Can H₈⁷⁺ as a staggered trigonal dumbbell hold together at any size?

Nucleus 1 (charge 1) is at (0,0,0.4a); nucleus 2 (charge 1) is at (0,0,−0.4a); nuclei 3–5 (charge 1) are at height z = 0.8a, 0.6a from the z axis, at azimuths 0°, 120° and 240°; nuclei 6–8 (charge 1) are at height z = −0.8a, 0.6a from the z axis, at azimuths 60°, 180° and 300°. They are held fixed. An electron in ℝ³, at distances r₁, …, r₈ from them, has H = −½Δ − 1/r₁ − … − 1/r₈ in atomic units. Does its ground energy E(a), plus the nuclear repulsion, ever fall below hydrogen's −0.5? If the charges are multiplied by t, below which t* does some size fall under the scaled atom's −0.5t²?

Bounds are rounded outwards (lower ones down, upper ones up), with coefficients of −1/a² rounded up and sizes after "up to" rounded down. The gap comes from the printed bounds.

The point group D₃d makes the sites within {1,2} and {3–8} equivalent. The repulsion is u/a with u = 6/0.721 + 1/0.8 + 6/1.04 + 6/1.34 + 6/1.71 + 3/2, which with exact distances is between 24.8 and 24.9. So H₈⁷⁺ can be bound only where B = a(−0.5 − E) exceeds u.

Large a. For any vector field F, ‖∇ψ + Fψ‖² ≥ 0 shows that E is above the least value of W = potential + ½div F − ½F². Take F radial, of size Z(1 − r²/(0.36a)²), within 0.36a of each nucleus Z, and zero elsewhere. There the other charges Z′, at distances xa, attract by at most Φ/a + Gr/a², with Φ = Σ Z′/x and G = Σ Z′/(x(x − 0.36)). So W ≥ −Z²/2 − Φ/a − Gr/a² + (Z²r²/2 − 2Zr)/(0.36a)². Minimizing over r leaves −Z²/2 − Φ/a − (2 + 0.1296G/Z)²/(0.2592a²). Outside, W is harmonic, and it jumps up on leaving a sphere, so it is no lower. With exact distances and Φ and G rounded up, E is above the least of these:
site 1: Φ = 3/0.721 + 1/0.8 + 3/1.34 ≈ 7.65 and G = 3/(0.721×0.361) + 1/(0.8×0.44) + 3/(1.34×0.982) ≈ 16.64, giving −0.5 − 7.65/a − 66.7/a²;
site 3: Φ = 1/0.721 + 2/1.04 + 1/1.34 + 2/1.71 + 1/2 ≈ 5.73 and G = 1/(0.721×0.361) + 2/(1.04×0.679) + 1/(1.34×0.982) + 2/(1.71×1.35) + 1/(2×1.64) ≈ 8.61, giving −0.5 − 5.73/a − 37.5/a².

Small a. E rises with a (Lieb–Simon) from the united atom's −32, so B ≤ u up to a = 24.8/31.5 ≥ 0.78. Birman–Schwinger floors carry that on. They keep 2 shells of Sturmians a site, and overstate the attraction by giving all later shells the next one's strength, 1/3:
E(0.78) ≥ −9.27 covers a ≤ 24.8/8.77, so up to 2.8.
E(2.8) ≥ −5.61 covers a ≤ 24.8/5.11, so up to 4.8.
From 4.8 on, the large-a formula gives B ≤ 21.6 ≤ 24.8. So no size of this H₈⁷⁺ is bound. With 1 shell the steps only get to 2.5. It takes 2 steps with 2 shells (20 ms) and 2 steps with 3 shells (30 ms).

Charges times t, at size a/t, have t² times the energy and t³ times the repulsion, so t* = sup B/u. (Below it the cluster beats one atom and bare nuclei, though it may still break up in other ways.) The floors below use 15 shells, or where starred Neumann bracketing with a sphere around each nucleus. Between rows E rises, and a²E lies above its chord, being a minimum of functions linear in a. That gives a ceiling on B throughout the stretch from the row before. The last column, from Gaussians, is uncertified.
a | E ≥ | B ≤ | B ≤, throughout | B ≈
0.75 | −9.097 | 6.45 | 6.83 | 6.45
1.5 | −5.418 | 7.38 | 7.38 | 7.38
2.25 | −3.924 | 7.71 | 7.71 | 7.70
3 | −3.109 | 7.83 | 7.83 | 7.82
3.75 | −2.597 | 7.87 | 7.88 | 7.85
4.5 | −2.246 | 7.86 | 7.88 | 7.83
6 | −1.805 | 7.83 | 7.90 | 7.77
7.5 | −1.546 | 7.85 | 7.89 | 7.71
9 | −1.383 | 7.95 | 7.96 | 7.67
12 | −1.202 | 8.43 | 8.43 | 7.65
15 | −1.117 | 9.26 | 9.26 | 7.65
18 | −1.074 | 10.34 | 10.34 | 7.65
22.5 | −0.9614* | 10.39 | 10.49 | 7.65
30 | −0.8252* | 9.76 | 10.42 | 7.65
Beyond 30, the large-a formula gives B ≤ 9.88. At a = 3.75 a Sturmian trial function has E ≤ −2.587, so B reaches 7.82. The ceiling 10.49 comes from 18 ≤ a ≤ 22.5, where B is really about 7.65, so most of the slack there is in the floors. So 7.82/24.9 ≤ t* ≤ 10.49/24.8, or t* is in [0.314, 0.423], a gap of 35% of the lower end.